Lower bounds from spin-reflection positivity for a C₁₂H₁₂ hydrocarbon with one square in the Pariser–Parr–Pople model

The molecule is C₁₂H₁₂, with the SMILES C=CC=CC=CC1=CC(C=C)=C1. Its 12 carbons, numbered in that order, have one π orbital each, and the 12 bonds are 1–2–…–11, 7–12 and 9–12. The Hamiltonian is H = −Σ tᵢⱼhᵢⱼ + U Σ nᵢ↑nᵢ↓ + Σ Vᵢⱼ(nᵢ − 1)(nⱼ − 1), where hᵢⱼ = Σσ (c†ᵢσ cⱼσ + h.c.) hops along a bond. The hopping tᵢⱼ is 2.6 eV on 1–2, 3–4, 5–6 and 10–11, 2.2 eV on 2–3, 4–5, 6–7 and 9–10, and 2.4 eV on the other bonds, with U = 8 eV. The geometry is idealized as flat, with bonds of 1.4 Å, regular rings, radial bonds from the rings and 120° angles in the chains; 1–2–3–4, 2–3–4–5, 3–4–5–6, 4–5–6–7, 5–6–7–8 and 12–9–10–11 are trans. The last sum has each pair of atoms once. At r Å apart, Vᵢⱼ is the screened form U/(2√(1 + 0.6117r²)) rounded to 0.01 eV, which at the shortest distances gives 2.70 eV at 1.40 Å, 2.17 eV at 1.98 Å and 1.87 eV at 2.42 Å.

E(M) is the lowest energy of this finite lattice model with 12 π electrons and Sᶻ = M, that is, with total spin at least M. We certify these energies and the spin gap.

Bounds are rounded outwards (lower ones down, upper ones up), unless marked ≈. Differences and percentages come from the printed numbers, and errors marked < are rounded up.

Atoms 1, 3, 5, 7, 9 and 11 form one sublattice, against six in the other, and we start from half the difference, M = 0. Exchange particles and holes for the down spins, with a sign on one sublattice. A state becomes a 924×924 matrix W, indexed by the occupations a of six up electrons and b of six down holes. H acts as L(W) = TW + WT + D∘W, where T is the spinless hopping, ∘ multiplies entries, and D(a, b) = ½Σᵢⱼ Vᵢⱼ(aᵢ − bᵢ)(aⱼ − bⱼ) with Vᵢᵢ = 8 eV. Moving one electron from atom 1 to 2 costs D = 8 − 2.7 = 5.3 eV. The matrix V has no eigenvalue below 4.62 eV, so the cross term −a·Vb is minus a Gram matrix.

Replacing a Hermitian W by |W| can't raise that term and changes no other, so some lowest state has W₀ ⪰ 0 (Lieb). If W ≻ 0 and L(W) ⪰ eW, then E(0) tr(W₀W) = tr(W₀L(W)) ≥ e tr(W₀W). This matrix form of Barta's bound needs only 924×924 factorizations for 853,776 amplitudes. The Hückel levels are ±5.442, ±4.342, ±3.406, ±2.668, ±1.500 and 0 (twice) eV. W = 1 has L(W) = 2T, so the lowest six give e ≈ 2×(−17.358) = −34.716 eV. The best determinant found gives −20.16160 eV and a converged Lanczos vector −22.32496 eV. Errors below are measured from the latter, as shares of the correlation energy between the two, 2.16336 eV.

The matrix exp(−βT) is a projected spin-density-wave state, and multiplying its entries by exp(−gD), a Jastrow factor, keeps it positive (β and g are in 1/eV). With tr W² = 1 and δ = 10⁻⁷ added to the diagonal, the largest e and the Rayleigh quotient bracket E(0) (a dash is below −100):

β | g = 0 | g = 0.02 | g = 0.05 | g = 0.07 | g = 0.1
0.2 | [−24.8, −18.2] | [−25.2, −17.6] | [−26.0, −16.3] | [−26.6, −15.4] | [−27.4, −13.9]
0.4 | [–, −20.6] | [−61, −21.0] | [−23.7, −20.9] | [−23.7, −20.6] | [−24.7, −19.7]
0.5 | [–, −20.4] | [−91, −21.1] | [−29.0, −21.55] | [−23.24, −21.45] | [−24.1, −20.8]
1 | [–, −19.5] | [–, −20.6] | [−57, −21.68] | [−41, −22.00] | [−32.0, −21.92]
2 | [–, −19.1] | [–, −20.2] | [−87, −21.45] | [−68, −21.84] | [−52, −21.88]
5 | [–, −19.0] | [–, −20.2] | [–, −21.39] | [−81, −21.79] | [−61, −21.84]

The best lower bound here, at β = 0.5 and g = 0.07, errs by 42%, and the best upper bound, at β = 1 and g = 0.07, by 15%. The latter state's own lower bound is worse than that of W = 1. Lanczos vectors grown from W = 1 needn't be positive, so δ is tuned for their lower bounds.

steps | least eigenvalue of W | δ | E(0) ≥ | error | E(0) ≤ | error
4 | −0.03 | 0.1 | −28.01 | 263% | −18.002 | 200%
8 | −0.01 | 0.1 | −24.76 | 113% | −21.753 | 26%
12 | −0.008 | 0.1 | −27.61 | 244% | −22.253 | 3.3%
16 | −7×10⁻⁴ | 0.01 | −26.46 | 191% | −22.3194 | 0.26%
24 | −7×10⁻⁵ | 3×10⁻⁴ | −23.70 | 64% | −22.32490 | 0.0028%
32 | −5×10⁻⁶ | 3×10⁻⁵ | −22.46 | 6.2% | −22.32496 | <0.0005%

After 94 Lanczos steps, W's eigenvalues begin 0.620, 0.616, 0.172, 0.171 and 0.147, and 26 of the 924 are below 10⁻⁷. With δ = 10⁻⁹ it proves −22.32498 ≤ E(0) ≤ −22.32496 eV, in 11 s. Other sectors go the same way.

M | size of W | free electrons | E(M) ≥ | E(M) ≤ | E(M) − E(M − 1)
0 | 924 | −34.716 | −22.3250 | −22.3249 | –
1 | 792 | −34.716 | −21.9924 | −21.9923 | [0.3325, 0.3327]
2 | 495 | −31.716 | −19.8741 | −19.8740 | [2.1182, 2.1184]
3 | 220 | −26.380 | −16.3605 | −16.3604 | [3.5135, 3.5137]
4 | 66 | −19.568 | −12.1406 | −12.1405 | [4.2198, 4.2200]
5 | 12 | −10.884 | −6.9201 | −6.9199 | [5.2204, 5.2207]
6 | 1 | 0.000 | 0.0000 | 0.0000 | [6.9199, 6.9201]

So the ground state is a singlet, and the lowest state of higher spin is 0.3325 to 0.3327 eV above it, against 0.000 eV for free electrons.